The dipole moment μ_z of InF from energy bounds alone

InF has a bond of 2.01 Å, with z pointing from In to F. Ĥ is the Coulomb Hamiltonian of 10 electrons (20 more are frozen) in 8 orbitals: 5σ² 6σ² 3π⁴ 7σ² of Hartree–Fock (RHF) in def2-TZVP (whose core potential replaces a further 28 electrons, not counted in the labels), and the span of their 3 most occupied MP2 natural virtuals. Its rounded integrals define a finite-basis problem, not the continuum one. Energies are in mEh, with totals counted from E(RHF) = −288.756 Eh. The Fock levels are 5σ −1019, 6σ −574, 3π −535, 7σ −353, 4π 727 and 8σ 807. Percentages are uncertified weights of vectors in excitations i → a of the RHF determinant (only the largest are listed).

ψ is the lowest of 328 ¹A₁ states (in C₂v), and A is the dipole moment μ_z, Σqz over all charges q, about the centre of nuclear charge (in D). Operators are projected on these states. Enclose ⟨A⟩ in ψ from the concavity of the lowest energy of Ĥ + λA, using a sharp floor under the second level and these trial states, found anew at each λ in fixed orbitals: configuration interaction truncated by excitation rank. Bounds are rounded outwards. Widths are taken from the printed bounds; other table entries, intermediate steps and diagnostics use unrounded values.

As exceptions, the worked example's bounds on ⟨A⟩, its δ, each λ* and ratios quoted in the text come from the printed numbers. The Ritz bound U is rounded up, and Temple's L down.

Shell by shell, RHF gives 33.772 (frozen electrons) + 2×1.227 (5σ) − 2×6.855 (6σ) − 4×7.933 (3π) + 2×2.907 (7σ) ≈ −3.40. A's spectrum lies between A₋ = −32.3 and A₊ = 20.2. With ψ as a trial state, the lowest ¹A₁ level of Ĥ + λ(A + 3.4) obeys E₀(λ) ≤ E₀(0) + λ(⟨A⟩ + 3.4). So ⟨A⟩ is enclosed by a Ritz bound U ≥ E₀(0) and Temple's L = E − σ²/(β − E) ≤ E₀(±λ), where E and σ are a trial state's mean energy and spread. β is the second level (at λ = 0, 97% 3π → 4π) rounded down, and is proved by an untimed Cholesky factorization after lifting the lowest state. λ is in mEh per D.

CISDT (127 functions) has U = −82.4. At λ = 20, L = −85.95 − 93.792²/(699 + 85.95) ≈ −97.2, so ⟨A⟩ ≥ −3.4 + (−97.2 + 82.4)/20 ≈ −4.2. At λ = −20, L = −92.51 − 114.14²/(665 + 92.51) ≈ −109.8, so ⟨A⟩ ≤ −3.4 + (−82.4 + 109.8)/20 ≈ −2.0.
λ | E | σ | β | L | ⟨A⟩
−100 | −219.1 | 153 | 311 | −263.0 | ≤ −1.5
−50 | −126.2 | 129 | 546 | −151.0 | ≤ −2.0
−20 | −92.5 | 114 | 665 | −109.8 | ≤ −2.0
−10 | −86.0 | 109 | 699 | −101.2 | ≤ −1.5
−5 | −83.8 | 107 | 715 | −98.1 | ≤ −0.2
0 | −82.4 | 104 | 731 | −95.8 | –
5 | −81.9 | 101 | 745 | −94.4 | ≥ −5.8
10 | −82.2 | 98.9 | 741 | −94.2 | ≥ −4.6
20 | −85.9 | 93.8 | 699 | −97.2 | ≥ −4.2
50 | −128.7 | 78.3 | 537 | −138.0 | ≥ −4.6
100 | −362.1 | 78.7 | 237 | −372.5 | ≥ −6.4

Summed over excited states, the uncertified curvature −E₀″(0) is χ = 2×2.08²/837 (40% 7σ → 8σ) + 2×2.67²/950 (49% 7σ → 8σ) + 2×2.21²/1357 (49% 3π → 4π) + … ≈ 0.0338. If the uncertainty δ = U − L(0) = 13.4 and χ stayed constant, ±λ would give a width of 2δ/λ + χλ, which is least, 1.9, at λ* = √(26.8/0.0338) ≈ 28. Of the actual 2.2, rounding aside, about 56% comes from the errors of L, 33% from curvature and the rest from the error of U. Upper bounds E cannot replace L: doing so at λ = ±1 would claim [−3.218, −3.184], and miss the true −3.173.

For each trial space, trying round λ in a range set by λ*, the excitation gap and A's spread, and with the width in units of 0.229, the distance from RHF's −3.402 to the uncertified true −3.173:
trial | dimension | ms each | δ | λ* | best λ tried | lower | upper | width
RHF | 1 | <0.1 | 310 | 140 | ±50 | −14 | 7 | 92
CISD | 44 | 0.3 | 24 | 38 | 20, −50 | −5.1 | −1.8 | 14
CISDT | 127 | 0.6 | 13 | 28 | ±20 | −4.2 | −2.0 | 9.6
CISDTQ | 251 | 2 | 1.4 | 9.1 | ±10 | −3.50 | −2.87 | 2.8
CISDTQ5 | 309 | 3 | 0.030 | 1.3 | ±1 | −3.220 | −3.125 | 0.41

From CISDT to CISDTQ5, δ shrinks 430-fold and the width 23-fold. The RHF value, −3.4023, is first excluded by CISDTQ5, and that proves that correlation in this space raises ⟨A⟩ by 0.182 to 0.278 D. ⟨A⟩ is negative, as CISD is the first to prove, so that the F end is the negative one. Of the uncertified shift, 0.229, changes of occupation (chiefly 6σ −0.019, 3π −0.042, 7σ −0.005, 4π +0.043 and 8σ +0.024) supply 0.169. The other 0.060 is off-diagonal, A_pq times the density matrix, with its largest terms from 3π–4π (4×0.739×0.0162 ≈ 0.048), 6σ–7σ (2×2.82×0.00823 ≈ 0.046) and 7σ–8σ (2×2.75×(−0.00773) ≈ −0.043).

Varying In–F, with new orbitals, CISDTQ5 gives:
In–F | RHF value | β − U | δ | λ | lower | upper
1.70 Å | −1.08 | 784 | 0.017 | ±1 | −0.911 | −0.851
2.01 Å | −3.4 | 816 | 0.030 | ±1 | −3.220 | −3.125
2.40 Å | −6.35 | 746 | 0.054 | ±2 | −6.14 | −5.99
2.70 Å | −8.53 | 704 | 0.079 | ±2 | −8.30 | −8.11
3.20 Å | −11.93 | 694 | 0.12 | ±2 | −11.72 | −11.49

So ⟨A⟩ falls at each step from 1.70 Å to 3.20 Å.